Barta bounds for the 2pσ level of AlH¹³⁺ at R = 1.2

An electron in ℝ³ has H = −½Δ − 13/r_A − 1/r_B in atomic units, with A and B fixed 1.2 apart. With ξ = (r_A+r_B)/1.2 and η = (r_B−r_A)/1.2, 2pσ is f(ξ)g(η), where f has no node and g has one node. We enclose its energy E without any integral.

Bounds are rounded outwards (lower ones down, upper ones up). Gaps come from the printed bounds.

For E = −(25/18)p², 2r_Ar_B(H−E) acts on fg as the sum of
X = −(ξ²−1)∂² − 2ξ∂ + p²(ξ²−1) − 16.8ξ and Y = −(1−η²)∂² + 2η∂ + p²(1−η²) − 14.4η.
X's lowest eigenvalue α and Y's second β grow with p and cancel at 2pσ, so α + β ≥ 0 at some p proves E ≥ −(25/18)p². Barta's inequality, applied between the nodes, keeps them within the ranges of Xf/f and Yg/g for trial functions with the right numbers of nodes. These ratios have poles unless Xf and Yg vanish at the nodes.

From below, take p = 4.02, t = (ξ−1)/(ξ+1) in [0,1), and f = (ξ+1)^(1.09) e^(−4.02ξ)h(t). Then Xf/f has the term (8.04×2.09 − 16.8)ξ ≥ 0.0036, and the rest is −9.8536 − 1.1881t − [t(1−t)²h″ + (1 − 15.9t − 1.18t²)h′]/h. Put h = exp(∫v dt) with v = 0.07. That makes the rest
−9.9236 − 0.08t + 0.0924t² − 0.0049t³,
whose turning and end values are −9.9236 at t = 0, −9.9413 at 0.45 and −9.9161 at 1. Adding the ξ term's 0.0036, α ≥ −9.938.
Put g = (η−0.88)exp(∫v dη) with v = ℓ + (η−0.88)(0.29 − 0.34η), where ℓ ≈ 3.9007 has the least degree that makes Yg vanish at 0.88. Then Yg/g = 16.1604 − 14.4η − 16.1604η² − (1−η²)(13.8789 + 3.6159η − 2.1318η² − 0.4007η³ + 0.1156η⁴) + 2η(3.6455 + 0.5892η − 0.34η²) − (−8.2852 − 8.4814η − 0.58η² + 0.68η³), the last bracket coming from differentiating the factor (η−0.88). That is
10.5667 − 2.2434η + 1.6087η² + 2.6565η³ − 2.2474η⁴ − 0.4007η⁵ + 0.1156η⁶,
whose turning and end values are 10.0312 at η = −1, 11.6672 at −0.58, 10.0258 at 0.47, 10.1462 at 0.85 and 10.0561 at 1. So β ≥ 10.025, α + β ≥ 0.087, and E ≥ −(25/18)(4.02)² ≥ −22.45. Here and below, coefficients are shown rounded, but each step and value uses the exact ones.

From above, take p = 3.98, and f = (ξ+1)^(1.11) e^(−3.98ξ)h(t). Then Xf/f has the term (7.96×2.11 − 16.8)ξ ≤ −0.0044, and the rest is −9.9456 − 1.2321t − [t(1−t)²h″ + (1 − 15.7t − 1.22t²)h′]/h. Put h = exp(∫v dt) with v = 0.073. That makes the rest
−10.0186 − 0.0913t + 0.0997t² − 0.0053t³,
whose turning and end values are −10.0186 at t = 0, −10.0401 at 0.48 and −10.0155 at 1. Adding the ξ term's −0.0044, α ≤ −10.019.
Put g = (η−0.879)exp(∫v dη) with v = ℓ + (η−0.879)(0.088 − 0.041η), where ℓ ≈ 3.8661 has the least degree that makes Yg vanish at 0.879. Then Yg/g = 15.8404 − 14.4η − 15.8404η² − (1−η²)(14.4789 + 0.8579η − 0.2953η² − 0.0102η³ + 0.0017η⁴) + 2η(3.7888 + 0.1240η − 0.041η²) − (−8.6207 − 7.8143η − 0.176η² + 0.082η³)
= 9.9822 + 0.1339η − 0.6421η² + 0.7041η³ − 0.2970η⁴ − 0.0102η⁵ + 0.0017η⁶,
whose turning and end values are 8.2169 at η = −1, 9.9902 at 0.13 and 9.8726 at 1. So β ≤ 9.991, α + β ≤ −0.028, and E ≤ −(25/18)(3.98)² ≤ −22.00.

At p = 4.02, α's floor −9.938 becomes −11.04 without the coefficient 0.07. At p = 4.02, β's floor 10.025 becomes 2.68 with the node 0.88 at 0.83, −14.24 with the node 0.88 at 0.93, 8.94 without the coefficient 0.29 and 8.75 without the coefficient −0.34. Without (ξ+1)^(1.09), Xf/f would fall like −8.76ξ and give no bound.

Tuning p, the nodes and the polynomials in the two exponents, of the listed degrees in t and η, gives these bounds on E. It starts from a fit to the finite-difference results below. The slack is how far the floors lie under α and β at the true p.
degrees | lower | upper | gap/(−E) | slack under α, β | time
0, 1 | −33.2 | −21.9 | 51% | 1, 2 | 50 ms
0, 2 | −24.8 | −22.0 | 13% | 1, 0.4 | 70 ms
1, 3 | −22.27 | −22.12 | 0.68% | 0.0003, 0.08 | 80 ms
1, 4 | −22.175 | −22.134 | 0.19% | 0.0003, 0.02 | 90 ms
2, 5 | −22.1506 | −22.1434 | 0.033% | 2×10⁻⁵, 0.004 | 0.1 s
3, 7 | −22.14495 | −22.14435 | 0.0027% | <10⁻⁶, 0.0003 | 0.2 s
4, 9 | −22.144559 | −22.144534 | 0.00011% | <10⁻⁶, 8×10⁻⁶ | 0.2 s

Finite differences, uncertified, give E ≈ −22.1445 and α = −β ≈ −9.995, with g vanishing at η ≈ 0.880.